Quantum free energy of a quartic–sextic well at T = 1/3

With ħ and Boltzmann's constant 1, H = p²/2 + V on the whole line, and V = (1/4)x⁶ + (1/2)x⁴. Bound F = −T ln Z, where Z = tr e^(−H/T).

Bounds are rounded outwards (lower ones down, upper ones up), and the gaps between them come from the printed numbers, unless stated otherwise.

Take a Gaussian state centred at 0 with variances 2/7 in x and 8/9 in p. By Wick, ⟨x⁶⟩ = 120/343 and ⟨x⁴⟩ = 12/49, so ⟨H⟩ = 4/9 + 30/343 + 6/49 = 2020/3087. The variances' product is (n + ½)² = 16/63, and that Bose occupation n gives the entropy S = (n + 1)ln(n + 1) − n ln n ≈ 0.0258. Any state has ⟨H⟩ − TS ≥ F (Gibbs–Bogoliubov), so F ≤ 0.6458.

Oscillator states |n⟩ of frequency 9/5 have ⟨H⟩ ≈ 0.10717n³ + 0.39223n² + 1.3458n + 0.64612, whose lowest values are 0.646, 2.491, 5.764, 11.107, 19.164. By Peierls's inequality their Boltzmann factors sum to at most Z, so all those with n ≤ 39 together give F ≤ 0.6449.

From below, V = (11/16)x² − 3/16 + P with P = ((1/4)x² + 3/4)(x² − 1/2)² ≥ 0. Dropping P lowers every level, and leaves a harmonic well with floor −3/16 and ω² = 11/8. The floor plus T ln(2 sinh(ω/2T)), about −0.18750 + 0.57626, gives F ≥ 0.3887.

Golden–Thompson, tr e^(A+B) ≤ tr e^A e^B, puts F above its classical value: Z ≤ √(T/2π) ∫e^(−V/T). The first factor is 0.23033, and interval arithmetic puts the integral at most 1.5227, so F ≥ 0.3492. Keeping ω²x²/2 with the kinetic energy, for ω = 3/2, Mehler's kernel gives Z ≤ √(ω/(2π sinh(ω/T))) ∫exp((κx² − V)/T) with κ = ω²/2 − Tω tanh(ω/2T) ≈ 0.6360. The first factor is 0.072834, and with κ unrounded the integral is at most 2.7002, so F ≥ 0.5420.

Jensen's inequality for paths about their centroid (Feynman–Hibbs) smears V with variance 1/(12T) = 1/4 into (1/4)x⁶ + (23/16)x⁴ + (93/64)x² + 39/256. The same formula then bounds Z from below, with an integral of at least 0.4817, so F ≤ 0.7329. Binding paths to their centroid with frequency ω = 9/5 (Feynman–Kleinert) cuts the variance to v = (T/ω²)(u coth u − 1) ≈ 0.17742, where u = ω/2T, and adds T ln(sinh u/u) − ω²v/2 ≈ 0.0489. The potential is then about 0.25x⁶ + 1.165x⁴ + 0.8864x² + 0.1171. Unrounded, it gives an integral of at least 0.6368, so F ≤ 0.6399.

Another split, picked for its gap in a larger basis, is V = (51/16)x² − 45/16 + P with P = ((1/4)x² + 5/4)(x² − 3/2)². Now keep P, and let Π project on the harmonic well's lowest states. The levels of ΠHΠ bound F from above. Replacing P by the smaller PΠ(ΠPΠ)⁻¹ΠP (Bazley–Fox) bounds it from below, and changes only finitely many harmonic levels, so the rest sum exactly. Gaps are relative to the estimated mean energy above V's minimum, Δ ≈ 0.633.
states | F ≥ | F ≤ | gap/Δ | time
2 | 0.591 | 0.717 | 20% | <0.01 s
4 | 0.614 | 0.627 | 2.1% | <0.01 s
6 | 0.6190 | 0.6211 | 0.33% | <0.01 s
8 | 0.61912 | 0.61978 | 0.10% | <0.01 s
12 | 0.619277 | 0.619308 | 0.0049% | <0.01 s
16 | 0.6192805 | 0.6192816 | 0.00017% | <0.01 s
With 8 states the first levels lie in [0.6213, 0.6221], [2.284, 2.287], [4.62, 4.64], [7.41, 7.50], [10.57, 10.77]. With the first split, 12 states would leave an unrounded gap of 0.30% of Δ.

These are the bounds on F over a range of temperatures, with each simple method's parameters chosen anew.
T | harmonic: F ≥ | classical: F ≥ | Mehler: F ≥ | 16 states | Gaussian: F ≤ | Peierls: F ≤ | Hibbs: F ≤ | Kleinert: F ≤
4/3 | −0.230 | 0.071 | 0.171 | [0.227, 0.228] | 0.315 | 0.294 | 0.239 | 0.235
2/3 | 0.272 | 0.365 | 0.504 | [0.567, 0.568] | 0.607 | 0.604 | 0.597 | 0.581
1/3 | 0.388 | 0.349 | 0.542 | [0.619, 0.620] | 0.646 | 0.645 | 0.733 | 0.640
1/6 | 0.400 | 0.258 | 0.519 | [0.621, 0.622] | 0.648 | 0.647 | 1.325 | 0.646
1/12 | 0.401 | 0.171 | 0.490 | [0.621, 0.622] | 0.648 | 0.647 | 5.597 | 0.646